Two strictly correlated electrons in a double dot

In the continuous plane, the density ρ is a sum of normalized Gaussians ∝ exp(−a|r − R|²) with centres R on the z axis: weight 1.75 with a = 1 at z = 0 and weight 0.25 with a = 1 at z = 4. At distance d the two electrons repel with 1/d. V is the least mean repulsion of any plan, a joint distribution of their positions with density ρ.

Bounds on V are rounded outwards (lower ones down, upper ones up). Percentages come from the printed numbers.

Let s be the distance from the z axis. Each electron has ⟨z⟩ = 0.5, a variance of 2.25 in z, and ⟨s²⟩ = 0.500. The mean d² is at most 4(2.25 + 0.500), which would need a fixed centre of mass. As 1/d is falling and convex in d², V ≥ 0.301, which misses by 32% of V (in percentages, the best upper bound below stands for V). Independent electrons would repel by 1.04 (uncertified).

Putting them on opposite sides of the axis keeps ρ and maximizes d² = (z − z′)² + (s + s′)², which leaves a transport problem in the half-plane of (z, s). On a mesh, a plan that pairs cells gives an upper bound. A bilinear Kantorovich potential with u(r) + u(r′) ≤ 1/d everywhere gives V ≥ ∫ρu. Both allow for the curvature of 1/d, at most 2/d³, inside the cells, and for the density beyond the mesh.
cells | V ≥ | V ≤ | gap/V | time
18×6 | 0.381 | 0.455 | 17% | 0.2 s
30×10 | 0.4308 | 0.4465 | 3.5% | 0.5 s
48×16 | 0.4397 | 0.4443 | 1.0% | 2 s
72×24 | 0.44177 | 0.44349 | 0.39% | 19 s
108×36 | 0.44249 | 0.44319 | 0.16% | 190 s

Moving the dots, with their shapes fixed (72×24 cells):
centres | V ≥ | V ≤
0, 1 | 0.5394 | 0.5416
0, 2 | 0.4934 | 0.4953
0, 6 | 0.4216 | 0.4234

The rest is uncertified, from the finest mesh. For an electron at a given z, the table has the density per unit length, the mean number to its left, its partner's mean position and distance, u on and off the axis, and half the Hartree potential on the axis, which an independent partner would give. Only the potentials' slopes are comparable.
z | per length | number to the left | partner's z | distance | u, s = 0 | u, s = 0.6 | ½v_H
−1 | 0.36 | 0.14 | 0.6 | 1.9 | 0.240 | 0.193 | 1.03
−0.5 | 0.77 | 0.42 | 1.0 | 2.0 | 0.375 | 0.307 | 1.40
0 | 0.99 | 0.88 | 1.8 | 2.9 | 0.414 | 0.362 | 1.58
0.5 | 0.77 | 1.33 | −0.8 | 1.9 | 0.397 | 0.317 | 1.41
1 | 0.36 | 1.61 | −0.6 | 1.9 | 0.256 | 0.207 | 1.04
1.5 | 0.10 | 1.72 | −0.5 | 2.2 | 0.122 | 0.095 | 0.73
2 | 0.02 | 1.75 | −0.4 | 2.6 | 0.024 | 0.009 | 0.55
2.5 | 0.02 | 1.75 | −0.4 | 3.0 | −0.045 | −0.054 | 0.46
3 | 0.05 | 1.77 | −0.3 | 3.4 | −0.094 | −0.100 | 0.44
3.5 | 0.11 | 1.81 | −0.2 | 3.8 | −0.133 | −0.137 | 0.45
4 | 0.14 | 1.87 | −0.1 | 4.2 | −0.165 | −0.168 | 0.44
4.5 | 0.11 | 1.94 | 0.1 | 4.5 | −0.192 | −0.195 | 0.39

The plan has a correlation coefficient of −0.26 along the axis and −0.68 across it. Its mean d² is 7.346, against the limit of 11.0, and d has mean 2.523 and spread 0.99. With 1.75 electrons below z = 2, both lie on one side of it with probability 0.75; the least possible is 0.75, and independence gives 0.78.